Six strictly correlated electrons in a harmonic dot

In the continuous plane, six electrons have the angle-averaged density ρ of oscillator orbitals of unit length. By radial nodes and angular momentum, the occupations are 2 in (0, 0) and 4 in (0, 1). Pairs at distance d repel with w = 1/d. V is the least mean repulsion of any plan, a joint distribution of the 6 positions with density ρ.

Bounds on V and on integrals are rounded outwards (lower ones down, upper ones up), and percentages come from the printed numbers unless stated otherwise. The tangent's constant term is rounded down.

For a closed-form bound, project each position stereographically to a unit vector X in three dimensions, with r = 1.1 on the equator. Then 1/d = cc′/|X − X′| for c² = 2.2/(1.21 + r²). By its tangent in |X − X′|² near 1.55², 1/|X − X′| is at least 0.6991 + 0.2685 X·X′. The pair sums are squares of Σc and ΣcX less self-terms, and a mean square is at least the squared mean. With ∫ρc ≥ 5.639, ∫ρc² ≤ 5.534 and |∫ρcX| ≥ 0.56, this gives V ≥ ½[0.6991(5.639² − 5.534) + 0.2685(0.56² − 5.534)] ≥ 8.47.

Upper bounds. The mean number N(r) within r is 1, 2, … at r = 0.663, 0.926, 1.15, 1.39, 1.69. Cut ρ into 2400 thin annuli of equal weight, deal them into 400 equally likely configurations, optimize each one's angles and rotate it at random. Placing electrons at N(r) = t, 1 + t, 2 + t, … for 0 < t < 1 gives V ≤ 9.0183, the zigzag t, 2 − t, 2 + t, 4 − t, 4 + t, … gives 8.9687, and annealing the deal gives 8.9378 (5 s).

Lower bounds. Suppose w ≥ g = u(r) + u(r′) + Σ_{l≤L} K_l(r, r′) cos lθ at all radii and mutual angles θ, where each kernel K_l is positive semidefinite. Summed over all pairs and self-pairs, its term is a sum of squared multipole moments, which average at least those of ρ (zero for l > 0). So V ≥ 5∫ρu + ½∬ρρK₀ − ½Σ∫ρK_l(r, r). A semidefinite program finds g in 18 radial splines, and interval arithmetic checks it everywhere, lowering it slightly where needed. Gaps to the best plan are relative to its repulsion:
L | unknowns | V ≥ | gap | time | g at r = r′ = 1.2
0 | 171 | 6.9022 | 23% | 5 s | 0.417
1 | 342 | 8.4826 | 5.1% | 7 s | 0.582 + 0.219 cos θ
2 | 513 | 8.8657 | 0.81% | 8 s | 0.669 + 0.335 cos θ + 0.084 cos 2θ
3 | 684 | 8.9288 | 0.10% | 9 s | 0.714 + 0.402 cos θ + 0.131 cos 2θ + 0.029 cos 3θ
4 | 855 | 8.9289 | 0.10% | 9 s | 0.714 + 0.402 cos θ + 0.131 cos 2θ + 0.029 cos 3θ
Terms of g under 0.0005 in size are left out.

So 8.9289 ≤ V ≤ 8.9378. What follows is uncertified. In the best plan, multipole fluctuations account for 10% of the unrounded gap (l = 0), 16% (l = 1), 10% (l = 2) and 4% (l = 3). The rest is any other l, w − g on the plan's pairs, and discretization.

The bound's derivative approximates the Kantorovich potential v = δV/δρ; a trap −v would balance the repulsion. The last three columns are averages over the best plan, for an electron at r and for the count within r:
r | N(r) | ρ | v − v(2.2) | r² × outward force | distance to nearest neighbour | count's variance
0.31 | 0.20 | 0.69 | 2.26 | 0.05 | 1.2 | 0.16
0.52 | 0.60 | 0.75 | 2.12 | 0.26 | 1.2 | 0.24
0.7 | 1.12 | 0.77 | 1.93 | 0.60 | 1.2 | 0.11
0.85 | 1.68 | 0.76 | 1.73 | 0.97 | 1.2 | 0.69
0.97 | 2.19 | 0.72 | 1.56 | 1.38 | 1.2 | 0.90
1.1 | 2.77 | 0.65 | 1.37 | 1.85 | 1.3 | 0.40
1.2 | 3.21 | 0.59 | 1.22 | 2.18 | 1.2 | 0.28
1.3 | 3.65 | 0.51 | 1.07 | 2.50 | 1.2 | 0.44
1.5 | 4.42 | 0.37 | 0.784 | 3.07 | 1.3 | 0.49
1.6 | 4.74 | 0.30 | 0.651 | 3.30 | 1.4 | 0.42
1.9 | 5.45 | 0.14 | 0.294 | 3.84 | 1.6 | 0.25
2.2 | 5.80 | 0.054 | 0 | 4.22 | 1.7 | 0.16

How closely the rounded series for g follow w at r = r′ = 1.2 (rounded and not yet lowered, they can slightly exceed it):
θ | w | L = 1 | L = 2 | L = 4
15° | 3.192 | 0.794 | 1.065 | 1.236
30° | 1.610 | 0.772 | 1.001 | 1.128
45° | 1.089 | 0.737 | 0.906 | 0.978
60° | 0.833 | 0.692 | 0.795 | 0.821
75° | 0.684 | 0.639 | 0.683 | 0.684
90° | 0.589 | 0.582 | 0.585 | 0.583
105° | 0.525 | 0.525 | 0.510 | 0.517
120° | 0.481 | 0.473 | 0.460 | 0.477
150° | 0.431 | 0.392 | 0.421 | 0.431
180° | 0.417 | 0.363 | 0.418 | 0.414

Each program's dual is a relaxed pair distribution. In any plan 6 + 2⟨Σ_{i<j} cos lθ⟩ is a mean square, but these distributions need to keep it nonnegative only for l ≤ L:
l | L = 1 | L = 2 | L = 4 | plan
1 | 0.2 | 0.3 | 0.4 | 0.4
2 | −19 | 0.7 | 1.0 | 0.6
3 | 19 | −14 | 0.6 | 0.4
4 | 22 | 25 | 2.5 | 1.5
5 | −10 | 5 | 16 | 14
6 | −0.1 | 11 | 9 | 13

Some of the plan's configurations, as radii and angles from the outermost, with their repulsion before rounding:
1.6 at 0°, 1.3 at 74°, 1.3 at 286°, 1.1 at 216°, 1.1 at 145°, 0.22 at 4°: repulsion 9.34
2.0 at 0°, 1.3 at 76°, 1.2 at 288°, 1.0 at 217°, 1.0 at 146°, 0.38 at 7°: repulsion 9.09
1.8 at 0°, 1.7 at 90°, 1.2 at 225°, 0.93 at 295°, 0.92 at 155°, 0.48 at 43°: repulsion 8.96
2.3 at 0°, 1.6 at 133°, 1.4 at 248°, 0.91 at 62°, 0.71 at 322°, 0.56 at 181°: repulsion 8.64
2.0 at 0°, 1.6 at 125°, 1.5 at 243°, 0.81 at 58°, 0.71 at 312°, 0.63 at 180°: repulsion 8.75